Bounds on the lowest ²Σ⁺ and ⁴Π levels of CH₂⁵⁺ (line with spacings R and 3R/2, R = 1 bohr)

Three electrons move in the continuum around fixed nuclei: H(1), H(2) and C lie on a line in that order, with spacings R and 3R/2, where R = 1. In atomic units Ĥ = h₁ + h₂ + h₃ + 1/r₁₂ + 1/r₁₃ + 1/r₂₃, with h = −∇²/2 − 1/r_H(1) − 1/r_H(2) − 6/r_C. Energies omit the nuclear repulsion, 1/1 + 6/1.5 + 6/2.5 = 7.4. The point group is C∞v, of whose rotations about the z axis only multiples of 45° are used to sort the states. In each of the sectors ²Σ⁺ (totally symmetric) and ⁴Π (transforming like x), the levels are E₀ ≤ E₁ ≤ …, with each multiplet counted once. Enclose E₀.

Bounds are rounded outwards (lower ones and ρ down, upper ones up). Percentage gaps come from the printed numbers.

The simplest bound unites the centres. With the hydrogen-like g_A = −∇²/2 − 8/r_A, h = (1/8)g_H(1) + (1/8)g_H(2) + (3/4)g_C, so dropping the repulsion and filling each g's shells gives at least −72 for doublets (1s² 2s) and −48 for quartets (1s 2s 2p). The states of h below −1.46 are counted by the eigenvalues above 1 of its Birman–Schwinger kernel. Expanding that in 1950 Sturmians, with a bound on the rest, shows that eigenvalue number 32 is at most 0.981, so there are only 31: 11×σ + 6×π + 3×δ + φ. Gaussian orbitals |i⟩ approximate those, and 3×π + 6×σ + δ more allow for correlation. Bounds on their residuals prove h ≥ Σ eᵢ|i⟩⟨i| − 1.46(1 − P), where P projects on all 45. These are the main ones used below, with their radius about the centre of charge, their mean inverse distance from each kind of centre (which shows where they sit) and their e:

orbital | √⟨r²⟩ | ⟨1/r_H(1)⟩ | ⟨1/r_H(2)⟩ | ⟨1/r_C⟩ | e
1σ | 0.575 | 0.40 | 0.67 | 6.01 | −19.089
2σ | 0.853 | 0.56 | 1.13 | 1.38 | −6.024
1π | 1.00 | 0.40 | 0.64 | 1.51 | −5.523
3σ | 1.30 | 0.33 | 0.50 | 1.53 | −5.327
4σ | 1.5 | 1.09 | 1.39 | 0.79 | −4.111
2π | 1.6 | 0.55 | 0.77 | 0.71 | −3.184
5σ | 1.9 | 0.49 | 0.68 | 0.67 | −2.959
1δ | 1.8 | 0.38 | 0.53 | 0.71 | −2.861
1φ | 2.7 | 0.32 | 0.39 | 0.43 | −1.780

Without repulsion a configuration has its bare energy, the sum of its e. Bazley's projection restores part of the repulsion: by Cauchy–Schwarz, 1/r₁₂ is at least the operator that is (Q r₁₂ Q)⁻¹ on a set Q of orbital pairs and 0 elsewhere. One use of it is to split Ĥ into pairs, as half the sum of hᵢ + hⱼ + 2/rᵢⱼ. Each term is then above −23.095 (³Σ⁺) as a triplet and −31.654 (¹Σ⁺) as a singlet. That gives (3/4)(−23.095 − 31.654) ≥ −41.062 for doublets, which have on average 3/2 pairs of each kind, and (3/2)(−23.095) ≥ −34.643 for quartets, whose three pairs are all triplets. With the three projected repulsions kept together, a state with an electron outside P is only known to lie above the other two electrons' bound plus that electron's −1.46. That is a ceiling on the bounds, at −34.815 − 1.46 = −36.275 for doublets and −24.026 − 1.46 = −25.486 for quartets. With all pairs in Q, the sectors with the lowest bounds are:

sector | lowest configuration | bare | configurations | E₀ ≥
²Σ⁺ | (1σ)² 2σ | −19.089 − 19.089 − 6.024 = −44.202 | 3698 | −38.790
²Π | (1σ)² 1π | −19.089 − 19.089 − 5.523 = −43.701 | 5118 | −37.903
²Δ | (1σ)² 1δ | −19.089 − 19.089 − 2.861 = −41.039 | 3740 | −36.462
²Φ | (1σ)² 1φ | −19.089 − 19.089 − 1.780 = −39.958 | 2462 | ceiling
⁴Π | 1σ 2σ 1π | −19.089 − 6.024 − 5.523 = −30.636 | 2429 | −27.554
⁴Σ⁺ | 1σ 2σ 3σ | −19.089 − 6.024 − 5.327 = −30.440 | 1574 | −27.551
⁴Σ⁻ | 1σ (1π)² | −19.089 − 5.523 − 5.523 = −30.135 | 1132 | −26.757
⁴Δ | 1σ 2σ 1δ | −19.089 − 6.024 − 2.861 = −27.974 | 1737 | −25.730
⁴Φ | 1σ 1π 1δ | −19.089 − 5.523 − 2.861 = −27.473 | 1141 | ceiling

The next bare energies in ²Σ⁺ are (1σ)² 3σ at −43.505, (1σ)² 4σ at −42.289 and (1σ)² 5σ at −41.137. The next bare energies in ⁴Π are 1σ 1π 3σ at −29.939, 1σ 1π 4σ at −28.723 and 1σ 2σ 2π at −28.297. With Q limited to pairs of the lowest orbitals (36 s in all), the ceiling and the first two levels' bounds are:

orbitals | ²Σ⁺ ceiling | E₀ ≥ | E₁ ≥ | ⁴Π ceiling | E₀ ≥ | E₁ ≥
2 | −36.863 | −40.731 | −39.515 | −26.073 | −29.941 | −29.668
4 | −36.857 | −40.725 | −39.509 | −25.877 | −28.814 | −27.793
5 | −36.811 | −39.463 | −39.421 | −25.602 | −27.798 | −27.593
8 | −36.800 | −39.410 | −38.558 | −25.568 | −27.766 | −26.997
13 | −36.795 | −39.392 | −38.548 | −25.562 | −27.726 | −26.965
18 | −36.774 | −39.360 | −38.495 | −25.546 | −27.710 | −26.932
31 | −36.764 | −39.344 | −38.473 | −25.541 | −27.692 | −26.911
37 | −36.669 | −39.221 | −38.326 | −25.513 | −27.631 | −26.837
45 | −36.275 | −38.790 | −37.874 | −25.486 | −27.554 | −26.747

For a normalized ψ of K symmetrized correlated Gaussians, λ = ⟨Ĥ⟩ is an upper bound and r = (Ĥ − λ)ψ is the residual. If λ < ρ ≤ E₁, then (Ĥ − E₀)(Ĥ − ρ) ≥ 0, which gives Temple's E₀ ≥ λ − ‖r‖²/(ρ − λ). Even with half its kinetic energy, h is certified to stay above −40. So with T the electrons' kinetic energy and any s > 0, Ĥ + c ≥ (T + s)/2 for c = 120 + s/2. Dividing the product by Ĥ + c discounts the residual's short wavelengths, and gives the weighted bound E₀ ≥ λ − μ(ρ + c)/(ρ − λ) for a certified μ ≥ 2⟨r|(T + s)⁻¹|r⟩. Both norms are rounded up far enough to cover the rounding of λ.

²Σ⁺ has ρ = −37.88, s = 50 and c = 145:

K | λ | ‖r‖² | μ | Temple's bound | weighted bound | seconds
4 | −38.188 | 398 | 0.378 | −1330.4 | −169.654 | 0.2
8 | −38.362 | 224 | 0.129 | −503.1 | −67.032 | 0.5
16 | −38.438 | 213 | 0.0789 | −420.2 | −53.585 | 1.1
32 | −38.485 | 122 | 0.0283 | −240.2 | −43.496 | 2.9
64 | −38.498 | 59.6 | 0.00628 | −135.0 | −39.587 | 10
128 | −38.500 | 29.6 | 0.00120 | −86.3 | −38.708 | 41
256 | −38.5012 | 16.8 | 0.000208 | −65.6 | −38.5371 | 140

In the last row ρ − λ = 0.6212, so the weighted bound subtracts 0.000208·107.12/0.6212 ≤ 0.0359.

⁴Π has ρ = −26.747, s = 50 and c = 145 (its Gaussians also reach ⁴Φ, which Bazley's bound puts above −25.486):

K | λ | ‖r‖² | μ | Temple's bound | weighted bound | seconds
2 | −26.599 | 383 | 1.06 | no bound | no bound | 0.2
4 | −27.152 | 277 | 0.343 | −711.2 | −127.303 | 0.4
8 | −27.340 | 181 | 0.146 | −332.6 | −56.455 | 0.9
16 | −27.443 | 131 | 0.0701 | −215.7 | −39.354 | 2.3
32 | −27.487 | 79.7 | 0.0267 | −135.2 | −31.754 | 6.2
64 | −27.502 | 41.9 | 0.00875 | −83.0 | −28.873 | 19
128 | −27.506 | 24.9 | 0.00213 | −60.4 | −27.838 | 82

In the last row ρ − λ = 0.759, so the weighted bound subtracts 0.00213·118.253/0.759 ≤ 0.332.

Here are the lower bounds together. In brackets is each one's gap to the best upper bound, relative to the ionization energy (the ion's ground energy, from a separate trial function, less this level's upper bound: −34.541 + 38.501 = 3.960 for ²Σ⁺) and the mean electron repulsion (2.799 for ⁴Π).

method | ²Σ⁺ | ⁴Π
united centres | −72 (846%) | −48 (732%)
bare | −44.202 (144%) | −30.636 (112%)
pairs | −41.062 (65%) | −34.643 (255%)
Bazley, 45 orbitals | −38.790 (7.3%) | −27.554 (1.7%)
Temple | −65.6 (684%) | −60.4 (1175%)
weighted | −38.5371 (0.91%) | −27.838 (12%)
E₀ ∈ | [−38.5371, −38.5012] | [−27.554, −27.506]

⁴Π − ²Σ⁺ is in [10.9472, 11.0311], and the first row whose bound on ⁴Π proves that order is "bare". Adding 7.4 for the centres puts ²Σ⁺ above −31.138, at least 1.709 above separated ground-state C⁴⁺ + H + H⁺ (at most −(6 − 5/16)² − 1/2 ≤ −32.847, by a screened 1s² trial function). The lowest doublet is ²Σ⁺, as the same methods give ²Π ≥ −37.903, ²Δ ≥ −36.462 and at least −36.275 in every other sector. With only ⁴Σ⁺ ≥ −27.551 from Bazley's projection, this does not prove ⁴Π to be the lowest quartet. The last trial functions have these means, which are not bounds (Σ runs over the electrons or their pairs, and equivalent centres are averaged):

state | kinetic energy | r₁₂ | Σ1/rᵢⱼ | Σ1/r_H(1) | Σ1/r_H(2) | Σ1/r_C
²Σ⁺ | 34.379 | 1.08 | 5.145 | 1.549 | 2.711 | 12.294
⁴Π | 23.570 | 1.34 | 2.799 | 1.457 | 2.554 | 8.311